Choosing moments to bound the energy of an open chain of 5 sites in the attractive Hubbard model

The five sites have one orbital each, and the four bonds are 1–2–3–4–5. The Hamiltonian is H = −t Σ hᵢⱼ + U Σ nᵢ↑nᵢ↓, where hᵢⱼ = Σσ (c†ᵢσ cⱼσ + h.c.) hops along a bond. Here t = 1 and U = −4, so energies are in units of t.

E₀ is the lowest energy of this finite lattice model with three electrons. Which of 10 families of constraints raise a lower bound on it most?

Bounds are rounded outwards (lower ones down, upper ones up), and in the table of candidates, shares between 1.5% and 2% are rounded down. Unless stated otherwise, gaps and percentages come from the printed numbers.

The one-electron levels are ±1.732, ±1 and 0, so three free electrons leave an open shell, with one in the orbital at −1, at a total of −4.46. With the interaction, the best determinant found gives E₀ ≤ −6.4546, and a numerical eigenvector of spin 1/2 over 50 determinants gives E₀ ≤ −6.9716. Their difference, 0.5170, serves as the correlation energy.

A ground state chosen with total Sᶻ = ½ makes the matrix ⟨A†B⟩ positive semidefinite for A, B in any list of operators, and has ⟨A†(Σnᵢ − 3)⟩ = ⟨A†(Sᶻ − ½)⟩ = 0, so the least ⟨H⟩ under these conditions is a lower bound. The first list has 1, cᵢσ, nᵢ, nᵢ↑nᵢ↓, cᵢ↑cᵢ↓, the spins Sᵢ and their adjoints. Operators that lead to an impossible sector are set to annihilate the state. Averaging over the symmetry (1↔5, 2↔4) leaves 81 unknown moments, and the bound is −8.4642, which up to rounding is the free value plus U for one pair. No state has the optimal moments found. They make site 3 empty, single and double with probabilities p₀ = 0.6665, p₁ = 0.0003 and p₂ = 0.3332, for which Cauchy–Schwarz limits √(⟨h₂₃⟩² + ⟨h₃₄⟩²) to √(8p₁)(√p₀ + √p₂) = 0.07, yet they have √(1.155² + 1.155²) = 1.63.

At site 2 the equations of motion are
  [c₂↑, H] = −c₁↑ − c₃↑ − 4n₂↓c₂↑,
  [n₂↓c₂↑, H] = −4n₂↓c₂↑ − (n₂↓c₁↑ − S⁻₂c₁↓ + c†₁↓c₂↑c₂↓) − (n₂↓c₃↑ − S⁻₂c₃↓ + c†₃↓c₂↑c₂↓).
They suggest some of these 10 candidates, each taken together with adjoints, spin-rotated images and i ↔ j:
- Hubbard operators: nᵢ↓cᵢ↑ on the 5 sites
- bond hops: c†ᵢσ cⱼσ′ on the 4 bonds
- charge-dressed electrons: nᵢcⱼ↑ on the 4 bonds
- pair-dressed holes: c†ⱼ↓cᵢ↑cᵢ↓ on the 4 bonds
- spin twists: Sᵢ×Sⱼ on the 4 bonds
- spin-dressed Hubbard operators: Sᶻᵢ(nⱼ↓ − ½)cⱼ↑ + S⁻ᵢ(nⱼ↑ − ½)cⱼ↓ on the 4 bonds
- distant charge dressings: nᵢcₖ↑ on the 3 pairs i, k two bonds apart
- distant pair dressings: c†ₖ↓cᵢ↑cᵢ↓ on the 3 pairs i, k two bonds apart
- three-site operators: the spin-½ parts of c†cc, one factor per site, on the 3 connected triples
- two-site density matrices: ρ ⪰ 0 on the 4 bonds

Each round tries every candidate left. The table gives the share of the remaining gap that it closes, and the best is kept. A row ends when its family is kept. We stop after six rounds. Figures for sets whose bounds aren't printed use unrounded values.

candidate | round 1 | round 2 | round 3 | round 4 | round 5 | round 6
Hubbard operators | 71% | 27% | 13% | 5%
bond hops | 81%
charge-dressed electrons | 0% | 31% | 1.8% | 1% | 28% | 57%
pair-dressed holes | 0% | 4% | 5% | 4% | 27% | 43%
spin twists | 0% | 7% | 32%
spin-dressed Hubbard operators | 7% | 0% | 0% | 0% | 7% | 16%
distant charge dressings | 0% | 0.5% | 0% | 0% | 8% | 20%
distant pair dressings | 0% | 0% | 0% | 0% | 2% | 17%
three-site operators | 4% | 9% | 0.4% | 1.9% | 36%
two-site density matrices | 72% | 59%

round | added | moments | largest block | seconds for the kept set | E₀ ≥ | gap/correlation energy
1 | bond hops | 172 | 16 | 0.08 | −7.2601 | 56%
2 | two-site density matrices | 176 | 16 | 0.09 | −7.0891 | 23%
3 | spin twists | 216 | 18 | 0.1 | −7.0517 | 15%
4 | Hubbard operators | 236 | 18 | 0.1 | −7.0475 | 15%
5 | three-site operators | 398 | 18 | 0.3 | −7.0201 | 9.4%
6 | charge-dressed electrons | 531 | 19 | 0.5 | −6.9923 | 4.0%

The charge-dressed electrons work together with the bond hops: they raise the bound by under 0.001 in round 1, but by 0.089 in round 2. Once the bond hops are in, the gain from two-site density matrices falls from 1.069 to 0.1710. Leaving one family out of the final set multiplies its gap by 1.42 (bond hops), 1.80 (two-site density matrices), 1.18 (spin twists), 2.6 (Hubbard operators), 2.7 (three-site operators) and 2.3 (charge-dressed electrons).

Here are some uncertified moments of the optima found, beside the symmetry-averaged trial state's.

moment | round 1 | round 2 | round 6 | trial state
⟨n₁⟩ | 0.390 | 0.310 | 0.306 | 0.294
⟨n₂⟩ | 0.742 | 0.808 | 0.814 | 0.827
⟨n₃⟩ | 0.736 | 0.763 | 0.761 | 0.758
⟨n₁↑n₁↓⟩ | 0.098 | 0.057 | 0.057 | 0.053
⟨n₂↑n₂↓⟩ | 0.220 | 0.235 | 0.233 | 0.235
⟨n₃↑n₃↓⟩ | 0.230 | 0.230 | 0.224 | 0.220
⟨h₁₂⟩ | 0.877 | 0.839 | 0.825 | 0.828
⟨h₂₃⟩ | 1.017 | 1.079 | 1.066 | 1.070

The mean occupations per one-electron orbital, each rounded on its own, are:

level | round 1 | round 2 | round 6 | trial state
−1.732 | 1.848 | 1.801 | 1.770 | 1.780
−1.000 | 0.841 | 0.939 | 0.948 | 0.946
0.000 | 0.146 | 0.099 | 0.115 | 0.105
1.000 | 0.044 | 0.075 | 0.083 | 0.083
1.732 | 0.121 | 0.085 | 0.085 | 0.086

With the multipliers checked in interval arithmetic, the families kept give −6.9923 ≤ E₀ ≤ −6.9716. For other values of U, here is the bracket with the first list and Hubbard operators, and the share of it that one more family closes.

U | −8 | −2 | 1 | 2 | 4 | 8 | 16
E₀ ≤ | −10.455 | −5.524 | −4.101 | −3.832 | −3.491 | −3.179 | −2.971
E₀ ≥ | −11.153 | −5.712 | −4.137 | −3.946 | −3.789 | −3.711 | −3.665
bond hops | 42% | 58% | 58% | 57% | 57% | 56% | 56%
charge-dressed electrons | 62% | 76% | 73% | 69% | 68% | 65% | 63%
pair-dressed holes | 50% | 46% | 41% | 40% | 28% | 13% | 6%
spin twists | 0% | 0% | 0% | 0% | 0% | 0% | 0%
spin-dressed Hubbard operators | 36% | 37% | 30% | 38% | 51% | 59% | 64%
distant charge dressings | 12% | 12% | 14% | 12% | 9% | 5% | 3%
distant pair dressings | 15% | 19% | 12% | 12% | 7% | 3% | 1%
three-site operators | 9% | 26% | 41% | 34% | 28% | 24% | 19%
two-site density matrices | 72% | 61% | 43% | 40% | 37% | 37% | 35%